Ising chain, with J₁, J₃ and h

An infinite chain has spins σ = ±1. The energy is the sum over i of w = J₁σᵢ₋₁σᵢ + J₃σᵢ₋₃σᵢ − hσᵢ. Bound the least energy per site, E₀, over all sequences, for (J₁, J₃, h) = (1, −1, 1), (−1, 5, 1) and (7, −7, 8).

A sequence is a walk v → v′ on 8 states, the last three symbols, and w(x) is the cost of appending x. For any function u, u(v′) − u(v) telescopes, so E₀ ≥ min [w + u(v′) − u(v)] over all steps. Any cycle's mean cost is an upper bound, and the best u reaches the minimum mean cycle.

For (1, −1, 1), no step is cheaper than appending + to ++−, so E₀ ≥ −1 − 1 − 1 = −3. Howard's policy iteration chooses one step p from each state, at first the cheapest. It keeps the best cycle, reroutes the states that miss it, and solves u(v) = w − (cycle mean) + u(v′) along p. The next round takes the steps of least w + u(v′). The table gives each round's p, after rerouting, and its u.

v | w(+) | w(−) | p₁ | u₁
+++ | −1 | 1 | − | 8/3
++− | −3 | 3 | + | 0
+−+ | −1 | 1 | + | 4/3
+−− | −3 | 3 | + | 4/3
−++ | 1 | −1 | − | 2/3
−+− | −1 | 1 | + | 2
−−+ | 1 | −1 | − | 8/3
−−− | −1 | 1 | + | 10/3

Round 1: repeating (++−) gives E₀ ≤ −5/3. Take u = u₁. Then no excess Δ = w + u(v′) − u(v) + 5/3 is negative:

v | u | Δ(+) | Δ(−)
+++ | 8/3 | 2/3 | 0
++− | 0 | 0 | 6
+−+ | 4/3 | 0 | 10/3
+−− | 4/3 | 0 | 20/3
−++ | 2/3 | 14/3 | 0
−+− | 2 | 0 | 2
−−+ | 8/3 | 2/3 | 0
−−− | 10/3 | 0 | 8/3

Δ vanishes along ++− → +−+ → −++ → ++−, which repeats (++−), so E₀ = (3J₃ − J₁ − h)/3 = −5/3. No other cycle ties. A cheapest fault, …(++−) +−++− (++−)…, pays 10/3 on +−+ → −+−. Now vary h ≥ 0 alone. As E₀ is concave, certificates at the crossings and limits (not shown) prove the whole table.

a ground state | E₀ | range
(++−) | (−4 − h)/3 | 0 ≤ h ≤ 2
(+) | −h | h ≥ 2

For (−1, 5, 1), no step is cheaper than appending + to −++, so E₀ ≥ −1 − 5 − 1 = −7.

v | w(+) | w(−) | p₁ | u₁
+++ | 3 | −3 | − | 0
++− | 5 | −5 | − | −7/3
+−+ | 3 | −3 | + | 20/3
+−− | 5 | −5 | − | −8/3
−++ | −7 | 7 | + | −5/3
−+− | −5 | 5 | + | 7
−−+ | −7 | 7 | + | −10/3
−−− | −5 | 5 | + | −3

Round 1: repeating (−−−+++) gives E₀ ≤ −16/3. Take u = u₁. Then no excess Δ = w + u(v′) − u(v) + 16/3 is negative:

v | u | Δ(+) | Δ(−)
+++ | 0 | 25/3 | 0
++− | −7/3 | 58/3 | 0
+−+ | 20/3 | 0 | 8/3
+−− | −8/3 | 29/3 | 0
−++ | −5/3 | 0 | 35/3
−+− | 7 | 0 | 2/3
−−+ | −10/3 | 0 | 68/3
−−− | −3 | 0 | 31/3

Δ vanishes along −−− → −−+ → −++ → +++ → ++− → +−− → −−−, which repeats (+++−−−), so E₀ = (J₁ − 3J₃)/3 = −16/3. No other cycle ties. A cheapest fault, …(+++−−−) ++++−−− (+++−−−)…, pays 25/3 on +++ → +++. Now vary h ≥ 0 alone.

a ground state | E₀ | range
(+++−−−) | −16/3 | 0 ≤ h ≤ 28/3
(+) | 4 − h | h ≥ 28/3

For (7, −7, 8), no step is cheaper than appending + to ++−, so E₀ ≥ −7 − 7 − 8 = −22.

v | w(+) | w(−) | p₁ | u₁
+++ | −8 | 8 | − | 20
++− | −22 | 22 | + | 0
+−+ | −8 | 8 | + | 10
+−− | −22 | 22 | + | 10
−++ | 6 | −6 | − | 6
−+− | −8 | 8 | + | 14
−−+ | 6 | −6 | − | 20
−−− | −8 | 8 | + | 24

Round 1: repeating (++−) gives E₀ ≤ −12. Take u = u₁. Then no excess Δ = w + u(v′) − u(v) + 12 is negative:

v | u | Δ(+) | Δ(−)
+++ | 20 | 4 | 0
++− | 0 | 0 | 44
+−+ | 10 | 0 | 24
+−− | 10 | 0 | 48
−++ | 6 | 32 | 0
−+− | 14 | 0 | 16
−−+ | 20 | 4 | 0
−−− | 24 | 0 | 20

Δ vanishes along ++− → +−+ → −++ → ++−, which repeats (++−), so E₀ = (3J₃ − J₁ − h)/3 = −12. No other cycle ties. A cheapest fault, …(++−) +−++− (++−)…, pays 24 on +−+ → −+−. Now vary h ≥ 0 alone.

a ground state | E₀ | range
(++−) | (−28 − h)/3 | 0 ≤ h ≤ 14
(+) | −h | h ≥ 14